Spectral gap of a quantum graph with twelve vertices and 13 wires

The wires are AC, AD, BE, CI, EF, EG, FK of length 1; AB, BH, CD, DJ, FG, GL of length 2. The Hamiltonian is −d²/dx², with ψ continuous and outgoing slopes that add up to zero at each vertex, so λ₁ = 0. Bound the gap λ₂. Then enclose the next levels.

Bounds are rounded outwards (lower ones down, upper ones up). Percentages and ratios come from the printed bounds.

Cutting AB, BE, BH, CI, DJ, FK or GL disconnects the graph, so rearrangement compares it only with an interval of the same length 19 (Nicaise): λ₂ ≥ π²/361 ≥ 0.0273.

From above, take ψ linear on each wire, with A = 4, B = −1, C = 5, D = 5, E = −4, F = −5, G = −5, H = −1, I = 5, J = 6, K = −5, L = −6.

wire | ℓ | ∫ψ′² | ∫ψ | ∫ψ²
AB | 2 | 25/2 | 3 | 26/3
AC | 1 | 1 | 9/2 | 61/3
AD | 1 | 1 | 9/2 | 61/3
BE | 1 | 9 | −5/2 | 7
BH | 2 | 0 | −2 | 2
CD | 2 | 0 | 10 | 50
CI | 1 | 0 | 5 | 25
DJ | 2 | 1/2 | 11 | 182/3
EF | 1 | 1 | −9/2 | 61/3
EG | 1 | 1 | −9/2 | 61/3
FG | 2 | 0 | −10 | 50
FK | 1 | 0 | −5 | 25
GL | 2 | 1/2 | −11 | 182/3
all | 19 | 53/2 | −3/2 | 1111/3

With its mean removed, λ₂ ≤ (53/2)/(1111/3 − (−3/2)²/19) = 6042/84409 ≤ 0.07159.

On all such functions, ∫ψ′² − 0.069∫ψ² has the diagonal (2.408, 1.885, 2.408, 1.885, 2.931, 2.408, 1.885, 0.454, 0.977, 0.454, 0.977, 0.454) and the off-diagonals −1.0115 for ℓ = 1 and −0.523 for ℓ = 2. Of its pivots 2.41, 1.77, 1.96, 0.947, 2.31, 1.96, 0.966, 0.186, 0.058, −2.10, 0.271, 0.012, one is negative, so these functions' gap exceeds 0.069. The rest of a general ψ vanishes at the vertices, adds its energy without a cross term, and costs at least π²/4. By Cauchy–Schwarz, 1/λ₂ ≤ 1/0.069 + 4/π², so λ₂ ≥ 0.06712. Dividing the wires into equal elements, the same two arguments give:

length | nodes | lower | upper | width/upper | time
1 | 18 | 0.06882 | 0.06931 | 0.71% | 2 ms
1/2 | 37 | 0.06889 | 0.06902 | 0.19% | 3 ms
1/4 | 75 | 0.068906 | 0.068937 | 0.045% | 6 ms
1/8 | 151 | 0.0689104 | 0.0689180 | 0.011% | 20 ms

On a wire of length ℓ, a solution of energy k² is fixed by its end values, which allows an exact count. The number of levels below k² is Σ⌊kℓ/π⌋ plus the number of negative Gaussian pivots of the vertex matrix with diagonal Σ cot kℓ and off-diagonals −1/sin kℓ.

Here every kℓ is below π, so only the pivots count.

k | pivots, A to L | count
0.26251 | 9.17, 6.74, 7.45, 3.59, 8.79, 7.48, 3.67, 0.701, 0.196, −9.36, 1.01, 1.1×10⁻⁵ | 1
0.26252 | 9.17, 6.74, 7.45, 3.59, 8.79, 7.48, 3.67, 0.700, 0.196, −9.36, 1.01, −0.00023 | 2

The count alone gives 0.0689115 ≤ λ₂ ≤ 0.0689168, and its lower bound is 2.5 times the first one.

The same count encloses the next levels, here beside Friedlander's lower bound (nπ/38)² and the levels ((n − 1)π/19)² of an interval, which are no bound in general.

n | Friedlander | interval | lower | upper
3 | 0.0615 | 0.109 | 0.2983 | 0.2984
4 | 0.109 | 0.246 | 0.5177 | 0.5178
5 | 0.170 | 0.437 | 0.5367 | 0.5368
6 | 0.246 | 0.683 | 1.109 | 1.110
7 | 0.334 | 0.984 | 1.550 | 1.551
8 | 0.437 | 1.34 | 1.665 | 1.667
9 | 0.553 | 1.75 | 2.067 | 2.068
10 | 0.683 | 2.21 | 2.901 | 2.903
11 | 0.827 | 2.73 | 3.425 | 3.426
12 | 0.984 | 3.31 | 3.596 | 3.597